Rabi model: bounds on ⟨a†a⟩

A doublet (σz = ±1, σ₊ = σ₋† = |↑⟩⟨↓|) couples to an untruncated oscillator a. In units of a's quantum,
H = a†a + σz + 0.4(a + a†)(σ₊ + σ₋).
Enclose ⟨a†a⟩ in the lowest of the states that H connects to |0,↓⟩ (no quanta).

Bounds are rounded outwards (lower ones down, upper ones up), and pivots are rounded down. Widths come from the printed numbers.

aσ₊ annihilates |0,↓⟩, and a†σ₊ and a†σ₋ alternately generate |0,↓⟩, |1,↑⟩, |2,↓⟩, |3,↑⟩, |4,↓⟩, …. In this chain d(n) = ⟨n|H|n⟩ and β(n) = ⟨n−1|H|n⟩², counting sites from 0.
|2j,↓⟩: d(2j) = 2j − 1, β(2j) = 0.16(2j).
|2j+1,↑⟩: d(2j+1) = (2j+1) + 1 = 2j + 2, β(2j+1) = 0.16(2j+1).
Thus d = −1, 2, 1, 4, 3, 6, 5, 8, … and β = 0, 0.16, 0.32, 0.48, 0.64, 0.8, 0.96, 1.12, ….

The lowest state is a trial state for H + εa†a, whose lowest level therefore obeys E(ε) ≤ E(0) + ε⟨a†a⟩. So E(0) is needed from above, and E(±ε) from below. The state ψ = (100, −14, 4, −1) has Σψ² = 10213 and Σdψ² = −10000 + 392 + 16 + 4 = −9588, and the links subtract 2(1400√0.16 + 56√0.32 + 4√0.48) ≥ 1188.8, so ⟨H⟩ ≤ (−9588 − 1188.8)/10213 ≤ −1.0552. Its own value of a†a, (196 + 32 + 3)/10213 ≈ 0.0226, is no bound.

For ε = 0.05, d(2j) = 2.1j − 1 and d(2j+1) = 2.1j + 2.05. For any weight q > 0, a link can lower the energy by at most qψ(n)² + (β/q)ψ(n−1)², by a completed square. So H ≥ diag R, with R(n) = d(n) − q(n) − β(n+1)/q(n+1) and q(0) = 0. The weights q(2j) = 0.8(2j) and q(2j+1) = 0.8(2j+1) give
R(2j) = 2.1j − 1 − 0.8(2j) − 0.2 = 0.5j − 1.2,
R(2j+1) = 2.1j + 2.05 − 0.8(2j+1) − 0.2 = 0.5j + 1.05.
Beyond site 3, R(n) ≥ R(4) = −0.2 ≥ x = −1.0544, so there the pivots of H − x, eliminated inwards by p(n) = d(n) − x − β(n+1)/p(n+1), are at least q(n). From q(4) = 3.2, rounding down:
p(3): 5.2044 − 0.64/3.2 → 5.0044
p(2): 2.1544 − 0.48/5.0044 → 2.0584
p(1): 3.1044 − 0.32/2.0584 → 2.9489
p(0): 0.0544 − 0.16/2.9489 → 0.0001
All are positive, so E(0.05) ≥ −1.0544.

For ε = −0.05, d(2j) = 1.9j − 1 and d(2j+1) = 1.9j + 1.95. The same q gives R(2j) = 0.3j − 1.2 and R(2j+1) = 0.3j + 0.95. Beyond site 3, R(n) ≥ R(4) = −0.6 ≥ x = −1.0566, and from q(4) = 3.2:
p(3): 4.9066 − 0.64/3.2 → 4.7066
p(2): 1.9566 − 0.48/4.7066 → 1.8546
p(1): 3.0066 − 0.32/1.8546 → 2.834
p(0): 0.0566 − 0.16/2.834 → 0.0001
So E(−0.05) ≥ −1.0566.

Hence ⟨a†a⟩ ≥ (−1.0544 + 1.0552)/0.05 = 0.016 and ⟨a†a⟩ ≤ (−1.0552 + 1.0566)/0.05 = 0.028. With more digits in the energies, and ⟨a†a⟩ ≈ 0.0220 as the scale:
last site kept | ε | lower | upper | width/⟨a†a⟩
1 | ±0.1 | −0.018 | 0.056 | 3.4
1 | ±0.01 | −0.35 | 0.38 | 33
1 | ±0.001 | −3.59 | 3.63 | 328
3 | ±0.1 | 0.0208 | 0.0234 | 0.12
3 | ±0.01 | 0.0212 | 0.0228 | 0.073
3 | ±0.001 | 0.015 | 0.029 | 0.64
6 | ±0.1 | 0.0208 | 0.0233 | 0.11
6 | ±0.01 | 0.02185 | 0.02210 | 0.011
6 | ±0.001 | 0.021962 | 0.021987 | 0.0011

The curvature −E″(0) ≈ 0.024 adds about 0.024|ε| to the width at small ε, while errors in the energies are divided by |ε|. From the row with last site 6 and ε = ±0.001, 0.021962 ≤ ⟨a†a⟩ ≤ 0.021987.